Grand potential of free fermions on a two-dimensional net with coordination 2, 3 and 4 at T = 1/2

The infinite net has sites A, B, C and D in each cell (r₁,r₂). The bonds are A–B(−1,0), A–C, A–C(0,−1), B–C, B–D, B–D(0,−1) and their translates, where a bare letter means cell 0. Spinless fermions hop with the one-particle matrix h, whose elements are −1 on every bond, at zero chemical potential. With Boltzmann's constant 1, bound W = −T ln 2 − Ω, where Ω is the grand potential per site.

Bounds are rounded outwards (lower ones down, upper ones up), and the gaps between them come from the printed numbers. The factor by which the site weights grow is rounded up to a multiple of 1/2.

Over h's eigenvalues ε, Ω = ⟨ε⟩/2 − T⟨ln 2cosh(ε/2T)⟩. So W is the mean of g(x) = (1/2) ln cosh(√x) over the spectrum of x = h². As a sum of T ln(1 + x/ν²) over Matsubara frequencies ν, g has derivatives of alternating sign. The absolute entries of h map the site weights (3, 3, 3, 2) to (9, 10, 9, 6), at most 7/2 times as much, so x ≤ 49/4.

Summing the squares in a row of hᵏ gives the diagonal of h²ᵏ.
At A and C, h²: 3×1² = 3; h⁴: 3² + 7×1² = 16; h⁶: 6² + 2×5² + 3×2² + 8×1² = 106; h⁸: 16² + 2×9² + 5×8² + 2×3² + 5×2² + 6×1² = 782.
At B, h²: 4×1² = 4; h⁴: 4² + 6×1² = 22; h⁶: 2×6² + 2×5² + 4×2² + 6×1² = 144; h⁸: 22² + 2×10² + 4×9² + 6×2² + 10×1² = 1042.
At D, h²: 2×1² = 2; h⁴: 2² + 6×1² = 10; h⁶: 2×5² + 2×2² + 6×1² = 64; h⁸: 10² + 4×8² + 2×6² + 6×2² + 6×1² = 458.

For k = 0, 1, …, the moments mₖ = ⟨xᵏ⟩ begin 1, 3, 16, 105, 766, 5938, 47851, 396126. The means of (49/4 − x)xᵏ begin 37/4, 83/4, 91, 2081/4, 6891/2, 49779/2.

A Gauss, Radau or Lobatto rule replaces the spectrum by a few weighted nodes with the same moments up to order K, fixing none, one or both ends of x's range as nodes. The others are the roots of a polynomial that is orthogonal under the weight which vanishes at those ends. The rule integrates a Hermite interpolant of g, whose remainder has one sign, so rules with a node at 0 give lower bounds and the others upper bounds.
K = 1: Lobatto gives (37/49) g(0) + (12/49) g(49/4), so W ≥ 0.343.
   Gauss gives g(3), so W ≤ 0.535.
K = 2: Radau gives (7/16) g(0) + (9/16) g(16/3), so W ≥ 0.457.
   Radau gives 0.9244 g(83/37) + (112/1481) g(49/4) ≈ 0.3944 + 0.1062, so W ≤ 0.501.
K = 3: Lobatto gives 0.3689 g(0) + 0.6016 g(364/83) + 0.02951 g(49/4) ≈ 0 + 0.426 + 0.041, so W ≥ 0.467.
   Gauss, from the roots of 7x² − 57x + 59, gives 0.6877 g((57 − √1597)/14) + 0.3123 g((57 + √1597)/14) ≈ 0.177 + 0.304, so W ≤ 0.481.
K = 4: Radau, from the roots of 59x² − 618x + 1231, gives (321/1231) g(0) + 0.53971 g(2.6751) + 0.19953 g(7.7995) ≈ 0 + 0.2644 + 0.2098, so W ≥ 0.4742.
   Radau, from the roots of 2193x² − 15595x + 13409, gives 0.622314 g(1.0006) + 0.366382 g(6.1106) + 0.0113035 g(49/4) ≈ 0.1350 + 0.3272 + 0.0159, so W ≤ 0.4781.
K = 5: Lobatto, from the roots of 40227x² − 386422x + 686087, gives 0.2366 g(0) + 0.5217 g(2.351) + 0.2376 g(7.255) + 0.004077 g(49/4) ≈ 0 + 0.2310 + 0.2382 + 0.0057, so W ≥ 0.4749.
   Gauss, from the roots of 321x³ − 4099x² + 12696x − 6209, gives 0.46392 g(0.59972) + 0.39168 g(3.9002) + 0.1444033 g(8.269535) ≈ 0.063545 + 0.254753 + 0.157812, so W ≤ 0.4762.
K = 6: Radau, from the roots of 6209x³ − 96471x² + 425584x − 478661, gives 0.19534 g(0) + 0.441652 g(1.72311) + 0.25939 g(5.1843) + 0.10362 g(8.6299) ≈ 0 + 0.15225 + 0.20676 + 0.11643, so W ≥ 0.47544.
   Radau, from the roots of 7954821x³ − 93913599x² + 260114696x − 106998709, gives 0.4187 g(0.4967) + 0.404204 g(3.44272) + 0.17545 g(7.8665) + 0.001658 g(49/4) ≈ 0.04818 + 0.23979 + 0.18556 + 0.00233, so W ≤ 0.47586.

Gaps are relative to the last row's midpoint, W ≈ 0.476, and some odd K are skipped.
K | W ≥ | W ≤ | gap/W
6 | 0.47544 | 0.47586 | 0.088%
7 | 0.47550 | 0.47564 | 0.029%
8 | 0.475564 | 0.475610 | 0.0097%
10 | 0.4755791 | 0.4755844 | 0.0011%
12 | 0.47558084 | 0.47558147 | 0.00013%
13 | 0.47558094 | 0.47558117 | 4.8×10⁻⁵%
These rules and 20 exact moments took 0.1 s. The high-temperature series begins 3/4 − 2/3 + 7/6 − 6511/2520 ≈ −1.334, with growing terms from the second on. At K = 8, knowing only x ≤ 49/2 gives W ≤ 0.475622, and having no ceiling W ≤ 0.475635, which multiply the gap by 1.3 and 1.5.

The derivatives of ½√x tanh(√x/2T) and of √x alternate too. At K = 13, the first gives the energy −0.6921216 ≤ ⟨H − μN⟩ ≤ −0.6921188 per site, hence for the entropy s = (⟨H − μN⟩ − Ω)/T, 0.2600658 ≤ s ≤ 0.2600720. The second gives −0.7599 ≤ Ω ≤ −0.7500 at T = 0.